The minimal polynomial of the transverse-field Ising model on a single bond

Each site has a spin ½ with Pauli matrices X, Y, Z, and a string is a product of these. Without writing a matrix, find the lowest eigenvalue E₀ of
  (a) H = Z₁Z₂ − 2X₁ − 2X₂
  (b) H = 2Z₁Z₂ − X₁ − X₂
  (c) H = Z₁Z₂ − 5X₁ − 5X₂
  (d) H = −2Z₁Z₂ − 5X₁ − 5X₂

(a) In H², only commuting pairs leave cross terms:
  2(−2X₁)(−2X₂) = 8X₁X₂
Multiplying on,
  H² = 9 + 8X₁X₂
  H³ = 9Z₁Z₂ − 34X₁ − 34X₂ − 8Y₁Y₂
  H⁴ = 145 + 144X₁X₂

Try H⁴ = a + bH + cH² + dH³. Four of the coefficients require
  X₁X₂: 8c = 144
  Y₁Y₂: −8d = 0
  constant: a + 9c = 145
  Z₁Z₂: b + 9d = 0
The only solution is a = −17, b = 0, c = 18, d = 0, and it fits every string. No lower degree works, so the eigenvalues are exactly the roots of x⁴ − 18x² + 17 = (x − 1)(x + 1)(x² − 17). The lowest root is −√17 ≈ −4.1231.

Dividing out that root leaves q(x) = x³ − √17 x² − x + √17, with q(E₀) = −32√17, and the projector on the lowest level is
  q(H)/q(E₀) = (1/4)[1 − (√17/17)Z₁Z₂ + (4√17/17)X₁ + (4√17/17)X₂ + X₁X₂ + (√17/17)Y₁Y₂].
Its trace is 4·(1/4) = 1, the number of ground states, and each coefficient in the bracket is that string's mean over them. As a check, ⟨H⟩ = −√17/17 − 2·(4√17/17) − 2·(4√17/17) = −√17.

(b) The cross terms are
  2(−X₁)(−X₂) = 2X₁X₂
Multiplying on,
  H² = 6 + 2X₁X₂
  H³ = 12Z₁Z₂ − 8X₁ − 8X₂ − 4Y₁Y₂
  H⁴ = 40 + 24X₁X₂

Try H⁴ = a + bH + cH² + dH³. Four of the coefficients require
  X₁X₂: 2c = 24
  Y₁Y₂: −4d = 0
  constant: a + 6c = 40
  Z₁Z₂: 2b + 12d = 0
The only solution is a = −32, b = 0, c = 12, d = 0, which fits every string and gives x⁴ − 12x² + 32 = (x − 2)(x + 2)(x² − 8). The lowest root is −2√2 ≈ −2.8284.

Now q(x) = x³ − 2√2 x² − 4x + 8√2, with q(E₀) = −16√2, and
  q(H)/q(E₀) = (1/4)[1 − (√2/2)Z₁Z₂ + (√2/2)X₁ + (√2/2)X₂ + X₁X₂ + (√2/2)Y₁Y₂].
Its trace is 4·(1/4) = 1. As a check, ⟨H⟩ = 2·(−√2/2) − √2/2 − √2/2 = −2√2.

(c) The cross terms are
  2(−5X₁)(−5X₂) = 50X₁X₂
Multiplying on,
  H² = 51 + 50X₁X₂
  H³ = 51Z₁Z₂ − 505X₁ − 505X₂ − 50Y₁Y₂
  H⁴ = 5101 + 5100X₁X₂

Try H⁴ = a + bH + cH² + dH³. Four of the coefficients require
  X₁X₂: 50c = 5100
  Y₁Y₂: −50d = 0
  constant: a + 51c = 5101
  Z₁Z₂: b + 51d = 0
The only solution is a = −101, b = 0, c = 102, d = 0, which fits every string and gives x⁴ − 102x² + 101 = (x − 1)(x + 1)(x² − 101). The lowest root is −√101 ≈ −10.0499.

Now q(x) = x³ − √101 x² − x + √101, with q(E₀) = −200√101, and
  q(H)/q(E₀) = (1/4)[1 − (√101/101)Z₁Z₂ + (10√101/101)X₁ + (10√101/101)X₂ + X₁X₂ + (√101/101)Y₁Y₂].
Its trace is 4·(1/4) = 1. As a check, ⟨H⟩ = −√101/101 − 5·(10√101/101) − 5·(10√101/101) = −√101.

(d) The cross terms are
  2(−5X₁)(−5X₂) = 50X₁X₂
Multiplying on,
  H² = 54 + 50X₁X₂
  H³ = −108Z₁Z₂ − 520X₁ − 520X₂ + 100Y₁Y₂
  H⁴ = 5416 + 5400X₁X₂

Try H⁴ = a + bH + cH² + dH³. Four of the coefficients require
  X₁X₂: 50c = 5400
  Y₁Y₂: 100d = 0
  constant: a + 54c = 5416
  Z₁Z₂: −2b − 108d = 0
The only solution is a = −416, b = 0, c = 108, d = 0, which fits every string and gives x⁴ − 108x² + 416 = (x − 2)(x + 2)(x² − 104). The lowest root is −2√26 ≈ −10.1980.

Now q(x) = x³ − 2√26 x² − 4x + 8√26, with q(E₀) = −400√26, and
  q(H)/q(E₀) = (1/4)[1 + (√26/26)Z₁Z₂ + (5√26/26)X₁ + (5√26/26)X₂ + X₁X₂ − (√26/26)Y₁Y₂].
Its trace is 4·(1/4) = 1. As a check, ⟨H⟩ = −2·(√26/26) − 5·(5√26/26) − 5·(5√26/26) = −2√26.